Gap of an XYZ ferromagnet at its factorizing field on the square lattice with diagonals

Spins ½ sit on the square lattice with diagonals (each site has 4 axial bonds and 4 diagonal bonds). H sums a term h over the bonds: P + Q, where P projects on |↑↑⟩ − 3|↓↓⟩ and Q on the singlet. Bound the least nonzero level Δ in the limit of large tori.

All bounds are rounded outwards (lower ones down, upper ones up). The percentage width comes from the printed bounds.

In Pauli matrices, h = 1/2 − (2/5)XX′ − (1/10)YY′ − (1/5)(Z + Z′). The two uniform products of |↑⟩ ± (√3/3)|↓⟩ have zero energy, and overlap by 1/2 per site. This H also governs the second moments of a random circuit of Haar gates on sites of dimension 2.

Upper bounds. Call one ground state's spin 0 and the orthogonal spin 1. Then h gives 01 the energy 4/5 and 11 the energy 2/5, with amplitude −1/5 for 01 ↔ 10 and −√3/5 for 01 ↔ 11. Waves of a few flips become orthogonal to both ground states on large tori. One flip spread evenly over all sites costs 8 × 3/5 = 24/5. The normalized uniform waves of one flip, two on axial bonds and two on diagonal bonds have the matrix [[24/5,−2√6/5,−2√6/5], [−2√6/5,54/5,−4/5], [−2√6/5,−4/5,58/5]], whose lowest level gives Δ ≤ 4.48. Bloch waves of all configurations within 1, 2, 3 moves of one flip (5, 33, 239 per cell, 0.2 s) give 4.48, 4.43, 4.42, and 91.9% of the best one's weight is on single flips. Allowing up to 4 moves gains nothing in the first 3 digits.

Lower bounds come from H² ≥ γH. In H², products of disjoint bonds are ≥ 0, and adjacent ones obey {h,h′} ≥ −c(h + h′), with c set by the worse parity sector of three spins:
on ↑↑↑, ↓↓↑, ↓↑↓, ↑↓↓: h + h′ = [[2,−3,0,−3], [−3,14,−5,0], [0,−5,10,−5], [−3,0,−5,14]]/10, {h,h′} = [[1,−9,15,−9], [−9,45,−35,17], [15,−35,25,−35], [−9,17,−35,45]]/50, c = 2/5
Also h² = h. So each bond is left with γ = 1 − 14 × 2/5 ≈ −4.6, which proves nothing.

Knabe's argument squares the star of bonds at each site, which counts each adjacent pair once and each h² twice. The star of 8 has gap ≥ 0.655. Then each bond is left with γ = 0.655 + 0.655 − 1, and Δ ≥ 0.31.
The triangles of bonds have gap 6/5. Square each instead, correct the count of h², and pay c for the adjacent pairs left over. Then the weakest bonds, the diagonal ones, are left with γ = 2 × 6/5 − 1 − 10 × 2/5 ≈ −2.6, which proves nothing.

A semidefinite program instead splits H² − γH, sharing out its nearby products and each P and Q among clusters so that every cluster's operator is ≥ 0:
clusters added | shapes so far | unknown weights | Δ ≥ | seconds
three connected sites | 5 | 14 | fails (≈ −1.3) | 0.02
a site with its neighbours and all their mutual bonds | 6 | 53 | 2.95 | 7
loops of 3 and 4 sites | 7 | 57 | 2.95 | 7
all connected sets of 4 | 28 | 240 | 2.95 | 8
all connected sets of 5 | 122 | 1767 | 3.38 | 18
two loops with a common bond, up to 7 sites | 123 | 1781 | 3.40 | 20
Without the products of disjoint bonds, the last row would give 0.915.

So 3.40 ≤ Δ ≤ 4.42, a width of 23% of the upper bound.